Low levels of a harmonic trap with a Gaussian dimple, bounded by tangent power laws

In the continuum in three dimensions, H = −½∇² + V(r) (ħ = 1, unit mass), with V(r) = r²/2 − e^(−2r²). A level (n,ℓ) has n radial nodes and angular momentum ℓ. Bound (0,0), (0,1), (0,2), (1,1), (0,3), (2,0), (1,2), (2,1) and (1,3), with errors relative to each level's kinetic energy.

Bounds are rounded outwards (lower ones down, upper ones up). Errors and gaps come from the printed numbers.

Here V′ = r + 4r e^(−2r²) is positive, and V″ = 1 + (4 − 16r²)e^(−2r²). If V is a convex function of h(r), each tangent c + a h lies below V and bounds every level from below, by min–max. Concavity gives upper bounds. Any contact radius t is valid. The tables round the best t, and give the tangent's a and c, the level in the potential a h, and the bound that results. Errors are measured from the middle of the node count's intervals, in the last table.

For h = −1/r, rV″ + 2V′ = 3r − 4r(4r² − 3)e^(−2r²) is positive, so V is convex in h. Then a = t³ + 4t³e^(−2t²) and c = 1.5t² + (4t² − 1)e^(−2t²). The Coulomb levels give E ≥ c − 0.5a²/N², with N = n + ℓ + 1. This is best where t³V′ = t⁴ + 4t⁴e^(−2t²) equals N².
level | N | t | a | c | level of a h | lower | error
(0,0) | 1 | 0.85 | 1.1932 | 1.5293 | −0.7119 | 0.817 | 55%
(0,1) | 2 | 1.39 | 2.911 | 3.039 | −1.059 | 1.98 | 34%
(0,2) | 3 | 1.73 | 5.2298 | 4.517 | −1.519 | 2.99 | 27%
(1,1) | 3 | 1.73 | 5.2298 | 4.517 | −1.519 | 2.99 | 62%
(0,3) | 4 | 2 | 8.0107 | 6.0050 | −2.0054 | 3.99 | 22%
(2,0) | 3 | 1.73 | 5.2298 | 4.517 | −1.519 | 2.99 | 86%
(1,2) | 4 | 2 | 8.0107 | 6.0050 | −2.0054 | 3.99 | 53%
(2,1) | 4 | 2 | 8.0107 | 6.0050 | −2.0054 | 3.99 | 74%
(1,3) | 5 | 2.2 | 10.651 | 7.261 | −2.269 | 4.99 | 46%

For h = r², rV″ − V′ = −16r³e^(−2r²) is negative, so V is concave in h. Then a = 0.5 + 2e^(−2t²) and c = (−1 − 2t²)e^(−2t²). The oscillator gives E ≤ c + M√(0.5a), with M = 4n + 2ℓ + 3. This is best where t³V′ = t⁴ + 4t⁴e^(−2t²) equals 0.25M².
level | M | t | a | c | level of a h | upper | error
(0,0) | 3 | 1.15 | 0.64201 | −0.2588 | 1.6997 | 1.441 | 18%
(0,1) | 5 | 1.57 | 0.514456 | −0.04286 | 2.53588 | 2.494 | 4.8%
(0,2) | 7 | 1.87 | 0.50184 | −0.0073 | 3.5064 | 3.500 | 1.2%
(1,1) | 9 | 2.1 | 0.50030 | −0.0015 | 4.5013 | 4.500 | 3.5%
(0,3) | 9 | 2.1 | 0.500295 | −0.00145 | 4.50133 | 4.4999 | 0.32%
(2,0) | 11 | 2.3 | 0.50005 | −0.0003 | 5.500 | 5.50 | 4.3%
(1,2) | 11 | 2.3 | 0.50005 | −0.0003 | 5.5003 | 5.500 | 1.3%
(2,1) | 13 | 2.5 | 0.500007 | −0.0001 | 6.5000 | 6.500 | 2.4%
(1,3) | 13 | 2.5 | 0.500007 | −0.0001 | 6.5000 | 6.500 | 0.47%

For h = √r, rV″ + V′/2 = 1.5r + (6r − 16r³)e^(−2r²) is positive, so V is convex in h. Then a = 2t^(3/2) (1 + 4e^(−2t²)) and c = (−1 − 8t²)e^(−2t²) − 1.5t². By scaling, E ≥ c + 0.5ε(2a)^(4/5), where ε is a node-count bound for −∇² + √r.
level | ε | t | a | c | level of a h | lower | error
(0,0) | 1.8333 | 1.04 | 3.09657 | −2.7321 | 3.9421 | 1.210 | 9.1%
(0,1) | 2.3004 | 1.5 | 3.838 | −3.586 | 5.873 | 2.28 | 12%
(0,2) | 2.6575 | 1.81 | 4.898 | −4.953 | 8.247 | 3.29 | 11%
(1,1) | 2.8543 | 1.98 | 5.581 | −5.893 | 9.832 | 3.93 | 21%
(0,3) | 2.9544 | 2.1 | 6.0900 | −6.620 | 10.913 | 4.29 | 9.0%
(2,0) | 3.0511 | 2.2 | 6.5279 | −7.262 | 11.914 | 4.65 | 26%
(1,2) | 3.1203 | 2.2 | 6.5279 | −7.262 | 12.185 | 4.92 | 20%
(2,1) | 3.2858 | 2.4 | 7.4364 | −8.640 | 14.241 | 5.60 | 25%
(1,3) | 3.3575 | 2.4 | 7.4364 | −8.640 | 14.551 | 5.91 | 18%

A validated node count gives the true levels. They are shown with the gap between the best bounds above, the uncertified kinetic energy and mean radius, and the local power 1 + rV″/V′ there:
level | E between | envelope gap | ⟨T⟩ | ⟨r⟩ | power
(0,0) | 1.2890 and 1.2891 | 27% | 0.865 | 1.05 | 0.65
(0,1) | 2.4317 and 2.4318 | 16% | 1.31 | 1.47 | 1.56
(0,2) | 3.4778 and 3.4779 | 12% | 1.78 | 1.79 | 1.92
(1,1) | 4.4188 and 4.4189 | 25% | 2.30 | 1.93 | 1.97
(0,3) | 4.49273 and 4.49274 | 9.3% | 2.26 | 2.06 | 1.99
(2,0) | 5.3807 and 5.3808 | 31% | 2.78 | 2.11 | 1.99
(1,2) | 5.4632 and 5.4633 | 21% | 2.78 | 2.18 | 1.99
(2,1) | 6.4203 and 6.4204 | 27% | 3.29 | 2.31 | 2.00
(1,3) | 6.4846 and 6.4847 | 18% | 3.27 | 2.40 | 2.00

Of the eight steps between these levels in order of energy, the envelopes prove (0,0) < (0,1), (0,1) < (0,2), (0,2) < (1,1), (0,3) < (2,0) and (1,2) < (2,1). Convexity in −1/r itself (Baumgartner–Grosse–Martin) puts (1,1) above (0,2), (2,0) above (1,1), (1,2) above (0,3) and (2,1) above (1,2), in fact by 0.94, 0.96, 0.97 and 0.96. Concavity in r² puts (1,1) below (0,3), (2,0) below (1,2) and (2,1) below (1,3), in fact by 0.074, 0.083 and 0.064.